Ising ring of four spins with a staggered mode

With Pauli matrices X, Y, Z, and no cut-off on the quanta, whose energy is the unit,
H = h + a†a + gV(a + a†), g = 0.3,
h = 0.25(X₁ + X₂ + X₃ + X₄) − 0.25(Z₁Z₂ + Z₁Z₄ + Z₂Z₃ + Z₃Z₄),
V = Z₁ − Z₂ + Z₃ − Z₄.
Enclose the lowest energy E.

Bounds are rounded outwards (lower ones down, upper ones up). Gaps come from the printed numbers.

h has the lowest level −1.3066. With |A|² = A†A, dropping |a + gV|² leaves h − 0.09V² ≥ −1.472, where
V² = 4 − 2(Z₁Z₂ − Z₁Z₃ + Z₁Z₄ + Z₂Z₃ − Z₂Z₄ + Z₃Z₄).
The bound ignores the commutators
C = [h, V] = −0.5i(Y₁ − Y₂ + Y₃ − Y₄),
D = [V, C] = −X₁ − X₂ − X₃ − X₄,
C†C = 1 − 0.5(Y₁Y₂ − Y₁Y₃ + Y₁Y₄ + Y₂Y₃ − Y₂Y₄ + Y₃Y₄).

Eigenstates have ⟨[H, Va]⟩ = ⟨(C − V)a − gV²⟩ = 0. Adding cg times this and its adjoint turns the square into |a + g(1 − c)V − gcC|², and leaves h − g²[(1 + c²)V² − c(1 − c)D + c²C†C]. Its lowest level, a lower bound on E for any c, is at least −1.441 at c = 0.15, −1.438 at 0.2, −1.437 at 0.25, −1.440 at 0.3 and −1.458 at 0.4 (near the best of eleven values tried, 6 ms in all). For c = 0.25 the operator is
h − 0.095625V² + 0.016875D − 0.005625C†C = −0.388125 + 0.233125(X₁ + X₂ + X₃ + X₄) + 0.0028125(Y₁Y₂ − Y₁Y₃ + Y₁Y₄ + Y₂Y₃ − Y₂Y₄ + Y₃Y₄) − 0.05875(Z₁Z₂ + Z₁Z₄ + Z₂Z₃ + Z₃Z₄) − 0.19125(Z₁Z₃ + Z₂Z₄).

The adiabatic bound works with the coordinate q = (a + a†)/2 instead. The zero-point energy of an oscillator of frequency κ gives a†a ≥ (1 − κ²)q² − (1 − κ)/2, and what is left can be minimized at each q. The lowest level of h + 0.6qV is concave in q, so it lies above its chords, and its slope is at most 2.4 in size. At q = 0, ±0.2, …, ±1.4 it is at least −1.307, −1.323, −1.378, −1.488, −1.676, −1.945, −2.282, −2.668. With κ = 0.5 the worst piece is −1.307 − 0.08q + 0.75q² − 0.25, at q ≈ 0.053, so E ≥ −1.560. A finer and wider grid gives −1.532 at κ = 0.55, and a coherent state at q = 0 gives E ≤ −1.306.

Ritz gives −1.364 with 1 quantum, −1.3792 with 2, −1.38477 with 4 and −1.3851704 with 8. From below, E ≥ x if every 16×16 pivot Fₙ = h + n − x − (n + 1)g²VFₙ₊₁⁻¹V is positive, where a completed square shows Fₙ ≥ n/2 for large n. With that and Ritz at 17 quanta, E is in [−1.3851709, −1.3851708] (30 ms). Relative to the shift from h's level (≈ 0.0786) the gaps are 110% (square), 66% (commutator) and 187% (adiabatic).

uncertified means | h | V² | D | C†C
lowest level at c = 0 | −1.20 | 3.00 | 3.44 | 0.99
at c = 0.25 | −1.20 | 3.06 | 3.40 | 0.95
Ritz state, with ⟨a†a⟩ ≈ 0.089 | −1.20 | 2.35 | 3.00 | 1.35

As g varies, with the lower bounds on the left:
g | square | commutator (c) | adiabatic (κ) | E | coherent state
0.075 | −1.314 | −1.312 (0.25) | −1.322 (0.97) | [−1.310, −1.309] | −1.306
0.15 | −1.336 | −1.328 (0.25) | −1.357 (0.9) | [−1.321, −1.320] | −1.306
0.225 | −1.381 | −1.362 (0.25) | −1.432 (0.75) | [−1.342, −1.341] | −1.306
0.3 | −1.472 | −1.437 (0.25) | −1.532 (0.55) | [−1.386, −1.385] | −1.306
0.45 | −2.440 | −2.431 (0.05) | −2.833 (0.1) | [−2.370, −2.369] | −2.349
0.6 | −4.838 | −4.836 (0.02) | −5.302 (0.05) | [−4.816, −4.815] | −4.812